A moment bootstrap for the Hubbard model on the dimerized zigzag ladder at n = 1

Spin-½ electrons move on an infinite one-dimensional lattice with sites A and B in each cell. Each cell's bonds, with the far end's cell offset in brackets, are of three types:
  α (strong): A–B, with t = 1
  β (weak): B–A(1), with t = 0.8
  γ (second neighbours): A–A(1), B–B(1), with t = −0.3
Each site has four bonds.

  H = −Σ_bonds t T_ij + Σ_sites U d_i,

with T_ij = Σ_σ (c†_iσ c_jσ + h.c.), n_i = n_i↑ + n_i↓ and d_i = n_i↑ n_i↓. Here U = 10. There is n = 1 electron per site, and e is the ground-state energy per site. Which families of operators raise the lower bound on e most?

Bounds on e are rounded outwards (lower ones down, upper ones up). Gaps and percentages come from the rounded bounds.

For any operators O_a, the matrix ⟨O_a† O_b⟩ is positive semidefinite. The expectation values (moments) of a ground state averaged over the symmetries of H obey this. So the least energy of all symmetric moments that do, and that have the given density, is a lower bound, which a sum of squares certifies. Sites are named by position, so B1 is site B of cell 1. The equation of motion
  [c↑(A1), H] = 0.3 [c↑(A0) + c↑(A2)] − 0.8 c↑(B0) + 10 n↓(A1) c↑(A1) − c↑(B1)
suggests which O to try.

Positive density matrices on single bonds, kept throughout, give e ≥ −0.96555. At that optimum the amplitudes g = ⟨c†_i↑ c_j↑⟩ around a site have Σg² = 4 × 0.3463² ≈ 0.480, above Pauli's limit ⟨n↑⟩(1 − ⟨n↑⟩) = 0.500 × 0.500 ≈ 0.250. Operators are taken from windows: those of radius 0 to 2, counted in bonds, around the sites A0 B0 A1 hold 3, 7 and 11 sites. Taking as O every c_i and c†_i in the largest window gives −0.75599. That optimum has Σg² = 4 × 0.202² ≈ 0.163. The site is empty, spin up, spin down or doubly occupied with probabilities 0.0213, 0.4787, 0.4787 and 0.0213, for which Cauchy–Schwarz allows 0.4787(√0.0213 + √0.0213)² ≈ 0.041, so no state has these moments. Adding b_iσ = (2n_i,−σ − 1)c_iσ gives −0.32687. With windows of radius 0, 1 and 2 this bound is −0.41802, −0.32728 and −0.32687.

Upper bounds come from trial states. Uncorrelated sites, filled at random so as to minimize just the on-site terms, have energy 0. A Hartree–Fock state (local spins up to 0.48, hardly any net spin) gives e ≤ −0.16272. Matrix-product states of bond dimension 16 and 40 give e ≤ −0.23693 and −0.23697. A gap is the distance from a lower bound to −0.23697, relative to the energy 0.23697 gained over the uncorrelated sites.

Each round now tries every remaining family and keeps the best. One-site operators fill the window of radius 1, and the others that of radius 0, which has 3 bonds. Here a pair i, j is a bond; a triple i, j, k is any three connected sites; ñ_i = n_i − 1; S is the spin. Adjoints and all spin components are included. The 3-site ρ is the density matrix of the sites A0 B0 A1, A0 B0 B1, B0 A1 A2 and A0 A1 A2. A ground state also has ⟨[H, O]⟩ = 0, which is tried for number-conserving O of low degree whose equation needs no new moments. Each entry is the rise of the rounded lower bound, in percent of the distance 0.08990 from −0.32687 to the upper bound, and 0 stands for anything under 0.05.
family | new moments at first | round 1 | round 2 | round 3 | round 4 | round 5 | round 6
{n_i, n_i², S_i, c†_i c_j} | 62 | 18.9 | 0.1 | 0.6 | 0.6 | 0.9 | 0.4
{c_i c_i, c_i c_j} | 23 | 0.2 | 0 | 0 | 0 | 0 | 0
ñ_i c_j | 74 | 13.4 | 1.2 | 0.8 | 0.8 | 1.4 | 1.6
S_i c_j | 76 | 75.0 | kept | kept | kept | kept | kept
c†_i c_j c_j | 79 | 10.6 | 1.1 | 1.3 | kept | kept | kept
S_i S_j | 3 | 2.5 | 0 | 0 | 0 | 0 | 0
c†_i c_j c_k | 115 | 11.7 | 2.6 | 0 | 0.9 | 2.1 | kept
ñ_i ñ_j c_k | 76 | 0 | 0 | 0 | 0.2 | 0.1 | 0.1
c_i c_j c_k | 4 | 4.4 | 0.1 | 0 | 0 | 0 | 0
3-site ρ | 288 | 65.2 | 4.9 | kept | kept | kept | kept
⟨[H, O]⟩ = 0 | 0 | 0.1 | 0.1 | 1.1 | 1.1 | kept | kept
Once ⟨[H, O]⟩ = 0 is in, the gain from c†_i c_j c_k grows from 0.9% to 2.1%. Once 3-site ρ is in, the gain from ⟨[H, O]⟩ = 0 grows from 0.1% to 1.1%. Most of what 3-site ρ offered in round 1 is also supplied by S_i c_j. Most of what {n_i, n_i², S_i, c†_i c_j} offered in round 1 is also supplied by S_i c_j.

In the ladder each row adds to those above it. The last columns are some uncertified means at one optimum. Sums and limits use their unrounded values.
added | moments | largest matrix | seconds for this solve alone | lower bound | gap | d_i | T_ij on α | T_ij on β | T_ij on γ | S_i·S_j on γ | Σg² | its Cauchy–Schwarz limit
bonds only | 28 | 4 | <0.1 | −0.96555 | 307% | 0.070 | 1.385 | 1.385 | −1.385 | −0.646 | 0.480 | 0.120
c_i | 40 | 11 | <0.1 | −0.75599 | 219% | 0.021 | 0.807 | 0.807 | −0.807 | −0.718 | 0.163 | 0.041
b_i | 68 | 22 | <0.1 | −0.32687 | 38% | 0.027 | 0.670 | 0.536 | −0.154 | −0.417 | 0.049 | 0.051
S_i c_j | 144 | 28 | <0.1 | −0.25946 | 9.5% | 0.024 | 0.651 | 0.386 | −0.065 | 0.123 | 0.036 | 0.046
3-site ρ | 396 | 28 | 0.3 | −0.25506 | 7.6% | 0.024 | 0.652 | 0.390 | −0.044 | 0.169 | 0.036 | 0.046
c†_i c_j c_j | 436 | 34 | 0.3 | −0.25391 | 7.1% | 0.024 | 0.648 | 0.388 | −0.041 | 0.173 | 0.036 | 0.045
⟨[H, O]⟩ = 0 | 436 | 34 | 0.2 | −0.25290 | 6.7% | 0.023 | 0.647 | 0.393 | −0.023 | 0.183 | 0.036 | 0.045
c†_i c_j c_k | 532 | 40 | 0.3 | −0.25102 | 5.9% | 0.023 | 0.653 | 0.374 | −0.023 | 0.181 | 0.035 | 0.044
ñ_i c_j | 572 | 46 | 0.5 | −0.24960 | 5.3% | 0.023 | 0.662 | 0.357 | −0.022 | 0.177 | 0.035 | 0.044
all the others at once | 648 | 49 | 0.6 | −0.24829 | 4.8% | 0.023 | 0.658 | 0.349 | −0.029 | 0.153 | 0.035 | 0.044
A spin with four neighbours has Σ_j S_i·S_j ≥ −1.5. In the row 'b_i', a site holds a spin with probability 0.946, which allows −1.419, yet the sum is −2.185. The later rows respect this to 0.01.

From the bound −0.24960 after round 6, leaving out c_i costs 0.02066; b_i costs 0.01757; S_i c_j costs 0.00569; ⟨[H, O]⟩ = 0 costs 0.00221; c†_i c_j c_k costs 0.00208; c†_i c_j c_j costs 0.00189; ñ_i c_j costs 0.00142; 3-site ρ costs 0.00106.

The gap 0.01132 of the best bound splits among the terms of H by the difference of their uncertified means:
term | coefficient per site | mean in the bound | in the best trial state | part of the gap
d_i | 10 | 0.02294 | 0.02200 | −0.00940
T_ij on α bonds | −0.5 | 0.65827 | 0.71081 | −0.02627
T_ij on β bonds | −0.4 | 0.34931 | 0.23347 | 0.04634
T_ij on γ bonds | 0.3 | −0.02927 | −0.02730 | 0.00059
These approximate parts add up to 0.01126.

Result: −0.24829 ≤ e ≤ −0.23697, a gap of 4.8%. The best mean-field energy found, −0.16272, is too high by 0.07425 to 0.08557.